Four strictly correlated electrons in a dot of 13 squares

In the continuous plane, the density ρ is constant on unit squares, listed with their lowest corners: A (2,0) 0.2, B (0,1) 0.25, C (1,1) 0.25, D (2,1) 0.2, E (0,2) 0.5, F (1,2) 0.5, G (2,2) 0.5, H (3,2) 0.5, J (0,3) 0.2, K (1,3) 0.25, L (2,3) 0.25, M (3,3) 0.25, P (3,4) 0.15. Pairs at distance d repel with w = 1/d. V is the least mean repulsion of any plan, a joint distribution of the 4 positions with density ρ.

Bounds on V are rounded outwards (lower ones down, upper ones up). Gaps come from the printed numbers.

With ∫rρ = (8, 10.15) and ∫r²ρ ≈ 50.17, the mean d² of a pair is at most (2/3)(50.17 − 167.02/4) = 5.61, which would need a fixed centre of mass. As w is falling and convex in d², V ≥ 2.533.

A plan on cell centres becomes a continuous one, with the same distances, when all particles slide together across their cells. This one gives V ≤ 3.189:
probability | cells | d² | repulsion, rounded
0.1 | AEGK | 8, 4, 10, 4, 2, 2 | 0.3536 + 0.5000 + 0.3162 + 0.5000 + 0.7071 + 0.7071 = 3.0840
0.05 | AEGM | 8, 4, 10, 4, 10, 2 | 0.3536 + 0.5000 + 0.3162 + 0.5000 + 0.3162 + 0.7071 = 2.6931
0.05 | AFHK | 5, 5, 10, 4, 1, 5 | 0.4472 + 0.4472 + 0.3162 + 0.5000 + 1.0000 + 0.4472 = 3.1578
0.25 | BFHL | 2, 10, 8, 4, 2, 2 | 0.7071 + 0.3162 + 0.3536 + 0.5000 + 0.7071 + 0.7071 = 3.2911
0.1 | CEGM | 2, 2, 8, 4, 10, 2 | 0.7071 + 0.7071 + 0.3536 + 0.5000 + 0.3162 + 0.7071 = 3.2911
0.15 | CEGP | 2, 2, 13, 4, 13, 5 | 0.7071 + 0.7071 + 0.2774 + 0.5000 + 0.2774 + 0.4472 = 2.9162
0.1 | DFHJ | 2, 2, 8, 4, 2, 10 | 0.7071 + 0.7071 + 0.3536 + 0.5000 + 0.7071 + 0.3162 = 3.2911
0.1 | DFJM | 2, 8, 5, 2, 5, 9 | 0.7071 + 0.3536 + 0.4472 + 0.7071 + 0.4472 + 0.3333 = 2.9955
0.1 | EGHK | 4, 9, 2, 1, 2, 5 | 0.5000 + 0.3333 + 0.7071 + 1.0000 + 0.7071 + 0.4472 = 3.6947

For a lower bound, take any plan and round each coordinate up or down at random, independently and without bias, to a mesh of spacing h. That adds a variance of h²/6 on average, so if w″ ≤ κ the repulsion rises by at most κh²/6 for each pair and axis, or 2κh² in all. Lowering 1/d to (3c² − d²)/(2c³) for d < c makes κ = 2/c³. Whatever the plan, each cell's weight goes equally to its corners, giving node occupations m. So for any potential u on the nodes, the rounded plan costs at least the mesh bound, Σmu + min(repulsion − Σu), minimized over all their configurations. For h = 1 and c = 2.2, with an optimal u rounded:
y = 0, x = 2, 3: m = 0.05, 0.05; u = 0.133, 0.057
y = 1, x = 0, 1, 2, 3: m = 0.0625, 0.125, 0.1625, 0.1; u = 0.158, 0.408, 0.501, 0.37
y = 2, x = 0, 1, 2, 3, 4: m = 0.1875, 0.375, 0.3625, 0.3, 0.125; u = 0.349, 0.68, 0.81, 0.656, 0.301
y = 3, x = 0, 1, 2, 3, 4: m = 0.175, 0.3625, 0.375, 0.375, 0.1875; u = 0.324, 0.677, 0.837, 0.689, 0.348
y = 4, x = 0, 1, 2, 3, 4: m = 0.05, 0.1125, 0.125, 0.1625, 0.1; u = 0.154, 0.425, 0.543, 0.45, 0.179
y = 5, x = 3, 4: m = 0.0375, 0.0375; u = 0.135, 0
Rounded down, Σmu is 2.1963 and the minimum is 0.3917, with particles at (1, 1), (3, 2), (3, 3) and (1, 4).

Finer meshes, with upper bounds from sliding plans across cells of side h (the best of which stands for V in gap/V), give
h | nodes | c | mesh bound | 2κh², rounded up | V ≥ | V ≤ | gap/V | time
1 | 23 | 2.2 | 2.588 | 0.376 | 2.212 | 3.189 | 33% | 0.03 s
1/2 | 71 | 1.9 | 2.770 | 0.146 | 2.624 | 2.963 | 12% | 1 s
1/3 | 145 | 1.7 | 2.849 | 0.091 | 2.758 | 2.940 | 6.2% | 11 s

Averages over the finest plan (uncertified):
one electron in | the others' centre | nearest neighbour
A, around (2.5, 0.5) | (1.9, 2.8) | 2.2
B, around (0.5, 1.5) | (2.4, 2.9) | 1.7
C, around (1.5, 1.5) | (2.2, 3.0) | 1.6
D, around (2.5, 1.5) | (1.8, 2.9) | 1.6
E, around (0.5, 2.5) | (2.6, 2.5) | 1.6
F, around (1.5, 2.5) | (2.1, 2.5) | 1.6
G, around (2.5, 2.5) | (1.9, 2.6) | 1.6
H, around (3.5, 2.5) | (1.4, 2.5) | 1.6
J, around (0.5, 3.5) | (2.4, 2.2) | 1.8
K, around (1.5, 3.5) | (2.1, 2.2) | 1.6
L, around (2.5, 3.5) | (1.8, 2.2) | 1.7
M, around (3.5, 3.5) | (1.6, 2.2) | 1.7
P, around (3.5, 4.5) | (1.7, 2.2) | 2.2